The spectral gap from a supersymmetric partner

(a) On the line let W = 3 tanh³x + (1/8) tanh²x + 6 tanh x and H₋ = −d²/dx² + W² − W′. Bound the gap Δ above its ground state.
(b) As in (a), with W = 3 tanh³x + (3/2) tanh²x + 6 tanh x.

Bounds are rounded outwards (lower ones down, upper ones up). Percentages come from the rounded numbers as printed.

(a) With Q = d/dx + W, H₋ = Q†Q annihilates the normalizable exp(−∫W). QQ† has the same spectrum without that zero, so Δ is the lowest level of H = QQ† = −d²/dx² + V, with V = W² + W′. Put t = tanh x ∈ (−1, 1), so that t′ = 1 − t² and V = 9t⁶ + 3t⁵/4 + 1729t⁴/64 + 5t³/4 + 39t² + t/4 + 6, which tends to 5041/64 on the left and 5329/64 on the right.

For real w(x), integrating ‖ψ′ + wψ‖² by parts gives H = A†A + U, with A = d/dx + w and U = V + w′ − w². As A†A ≥ 0, Δ ≥ inf U, and a number lies under U if the difference can be written with no negative term.

With w = at, U = 9t⁶ + 3t⁵/4 + 1729t⁴/64 + 5t³/4 + (−a² − a + 39)t² + t/4 + a + 6, and inf U is largest near a = 6.02. For w = 6t,
  w′ = 6 − 6t² and w² = 36t²
  U = 9t⁶ + 3t⁵/4 + 1729t⁴/64 + 5t³/4 − 3t² + t/4 + 12
  U − 189/16 = 9t⁴(t + 1/24)² + 27(t² + 5t/216 − 1/16)² + (623/1728)(t + 81/178)² + 21/2848 ≥ 0
so Δ ≥ 189/16 > 11.812.

With w = bt³ + at, U = (9 − b²)t⁶ + 3t⁵/4 + (−2ab − 3b + 1729/64)t⁴ + 5t³/4 + (−a² − a + 3b + 39)t² + t/4 + a + 6, and inf U is largest near a = 6.11 and b = 1.88. For w = 9t³/5 + 61t/10,
  w′ = −27t⁴/5 − 7t²/10 + 61/10 and w² = 81t⁶/25 + 549t⁴/25 + 3721t²/100
  U = 144t⁶/25 + 3t⁵/4 − 551t⁴/1600 + 5t³/4 + 109t²/100 + t/4 + 121/10
  U − 6041/500 = (t + 1/6)²[(t + 1/3)²[(144/25)(t − 167/384)² + 38303/25600] + (737t/4800 + 6721/19200)] + (1/64)(t + 1/36)² + 23/81000 ≥ 0
so Δ ≥ 6041/500 = 12.082.

No orthogonality is needed for an upper bound on the partner. Take ψ = φ = (sech x)^(13/2), so that ψ′/φ = −13t/2. Averaging over the normalized φ², (n + 13)⟨tⁿ⁺¹⟩ = n⟨tⁿ⁻¹⟩, so ⟨t⟩ = 0, ⟨t²⟩ = 1/14, ⟨t³⟩ = 0, ⟨t⁴⟩ = 3/224, ⟨t⁵⟩ = 0 and ⟨t⁶⟩ = 5/1344. Then
  kinetic = ⟨169t²/4⟩ = 169/56
  potential = ⟨9t⁶ + 3t⁵/4 + 1729t⁴/64 + 5t³/4 + 39t² + t/4 + 6⟩ = 15/448 + 741/2048 + 39/14 + 6 = 131619/14336
and Δ ≤ 169/56 + 131619/14336 < 12.199.

So 12.082 ≤ Δ ≤ 12.199, a gap of 0.96% of Δ itself. Numerically (uncertified) Δ ≈ 12.1922. On the same scale the lower bounds 11.812 and 12.082 miss it by 3.1% and 0.90%, and the upper by 0.056%.

(b) Put t = tanh x ∈ (−1, 1), so that t′ = 1 − t² and V = 9t⁶ + 9t⁵ + 117t⁴/4 + 15t³ + 39t² + 3t + 6, which tends to 225/4 on the left and 441/4 on the right.

The Bakry–Émery bound Δ ≥ inf 2W′ says nothing, as 2W′ = −18t⁴ − 6t³ + 6t² + 6t + 12 gets down to 0.

With w = at, U = 9t⁶ + 9t⁵ + 117t⁴/4 + 15t³ + (−a² − a + 39)t² + 3t + a + 6, and inf U is largest near a = 5.18. For w = 5t,
  w′ = 5 − 5t² and w² = 25t²
  U = 9t⁶ + 9t⁵ + 117t⁴/4 + 15t³ + 9t² + 3t + 11
  U − 32/3 = 9t⁴(t + 1/2)² + (27/4)(t + 2/9)² + 27t²(t + 5/18)² + t²/6 ≥ 0
so Δ ≥ 32/3 > 10.666.

With w = bt + a, U = 9t⁶ + 9t⁵ + 117t⁴/4 + 15t³ + (−b² − b + 39)t² + (3 − 2ab)t − a² + b + 6, and inf U is largest near a = 0.339 and b = 5.88. For w = 6t + 3/8,
  w′ = 6 − 6t² and w² = 36t² + 9t/2 + 9/64
  U = 9t⁶ + 9t⁵ + 117t⁴/4 + 15t³ − 3t² − 3t/2 + 759/64
  U − 139/12 = 9t⁴(t + 1/2)² + 27(t² + 5t/18 − 1/10)² + 19t²/60 + 29/4800 ≥ 0
so Δ ≥ 139/12 > 11.583.

Take ψ = φ = e^(−x/2) (sech x)^(13/2), so that ψ′/φ = −13t/2 − 1/2. Averaging over the normalized φ², (n + 13)⟨tⁿ⁺¹⟩ = n⟨tⁿ⁻¹⟩ − ⟨tⁿ⟩, so ⟨t⟩ = −1/13, ⟨t²⟩ = 1/13, ⟨t³⟩ = −1/65, ⟨t⁴⟩ = 1/65, ⟨t⁵⟩ = −1/221 and ⟨t⁶⟩ = 1/221. Then
  kinetic = ⟨169t²/4 + 13t/2 + 1/4⟩ = 13/4 − 1/2 + 1/4 = 3
  potential = ⟨9t⁶ + 9t⁵ + 117t⁴/4 + 15t³ + 39t² + 3t + 6⟩ = 9/221 − 9/221 + 9/20 − 3/13 + 3 − 3/13 + 6 = 2337/260
and Δ ≤ 3 + 2337/260 = 3117/260 < 11.989.

So 11.583 ≤ Δ ≤ 11.989, a gap of 3.4% of Δ itself. Numerically (uncertified) Δ ≈ 11.9783. On the same scale the lower bounds 10.666 and 11.583 miss it by 11% and 3.3%, and the upper by 0.089%.